An electron in a nanocrystal of cubic symmetry with 32 facets

In nm, the crystal is cut out by x + y + z ≤ 3 and 3x + y + z ≤ 8, with their images under every permutation and sign change of x, y and z. Bound the lowest eigenvalue λ of the continuum −∇² with hard walls, and the confinement energy 38.1λ/m meV for an effective mass of m = 0.2 electron masses.

Bounds are rounded outwards (lower ones down, upper ones up). Gaps, percentages and energies in meV come from the printed bounds.

facet | copies | corners | area | distance from (0, 0, 0) | copies×area/distance
x + y + z = 3 | 8 | (5/2, 0, 1/2), (5/2, 1/2, 0), (1/2, 5/2, 0), (0, 5/2, 1/2), (0, 1/2, 5/2), (1/2, 0, 5/2) | 33√3/8 | √3 | 33
3x + y + z = 8 | 24 | (8/3, 0, 0), (5/2, 1/2, 0), (5/2, 0, 1/2) | √11/24 | 8√11/11 | 11/8

The volume is 33 + 8/3 = 107/3, and a ball of that volume has a lower level (Faber–Krahn), so λ ≥ 2.366. A trial state that is constant on scaled copies of the surface gives λ ≤ π²Σ(area/distance)/(3×volume) ≈ π²×34.375/(3×35.667), at most 3.171.

The section at height z or −z has the area S = 52/3 − 28z/3 − 2z²/3 for 0 ≤ z ≤ 1/2, 18 − 12z + 2z² for 1/2 ≤ z ≤ 5/2 and 128 − 96z + 18z² for 5/2 ≤ z ≤ 8/3. By Faber–Krahn in the plane it costs at least V = (2.4048255…)²π/S, so the lowest level of −f″ + Vf is a lower bound. With each slab's least V, integrate −f″ + Vf = 2.16f downwards from f(8/3) = 0:

down to z | largest S | V ≥ | −f′/f
2.6 | 0.08000 | 227 | 19.7
2.5 | 0.5000 | 36.3 | 8.21
2.4 | 0.7200 | 25.2 | 5.87
2.3 | 0.9800 | 18.5 | 4.77
2.2 | 1.280 | 14.1 | 4.06
2.1 | 1.620 | 11.2 | 3.54
2 | 2.000 | 9.08 | 3.13
1.9 | 2.420 | 7.50 | 2.80
1.8 | 2.880 | 6.30 | 2.51
1.7 | 3.380 | 5.37 | 2.27
1.6 | 3.920 | 4.63 | 2.05
1.5 | 4.500 | 4.03 | 1.86
1.4 | 5.120 | 3.54 | 1.68
1.3 | 5.780 | 3.14 | 1.53
1.2 | 6.480 | 2.80 | 1.38
1.1 | 7.220 | 2.51 | 1.24
1 | 8.000 | 2.27 | 1.12
0.9 | 8.820 | 2.05 | 0.994
0.8 | 9.680 | 1.87 | 0.877
0.7 | 10.58 | 1.71 | 0.765
0.6 | 11.52 | 1.57 | 0.656
0.5 | 12.50 | 1.45 | 0.548
0.4 | 13.49 | 1.34 | 0.442
0.3 | 14.47 | 1.25 | 0.336
0.2 | 15.44 | 1.17 | 0.229
0.1 | 16.39 | 1.10 | 0.120
0 | 17.33 | 1.04 | 0.0071

With no node and f still growing at the middle, λ ≥ 2.16. Among states even under x → −x, y → −y and z → −z, Liu's Crouzeix–Raviart bound (7392 faces) puts the first two levels above 2.49 and 6.68. Given the second, Lehmann–Goerisch turns each Ritz upper bound into a lower one, here with polynomials on 63 tetrahedra:

degree | functions | lower | upper | gap/upper | time
2 | 97 | 2.611 | 2.644 | 1.2% | 20 ms
3 | 312 | 2.62343 | 2.62432 | 0.034% | 50 ms
4 | 722 | 2.62375 | 2.62387 | 0.0046% | 0.1 s
6 | 2379 | 2.623797 | 2.623809 | 0.00046% | 0.5 s

With 2.623797 ≤ λ ≤ 2.623809, the energy is 499.833 to 499.836 meV, of which Faber–Krahn proves 90% and the slices 82%. The lowest level that is odd under x → −x lies in [5.27814, 5.27859], by the same method, so it is 505.65 to 505.74 meV higher.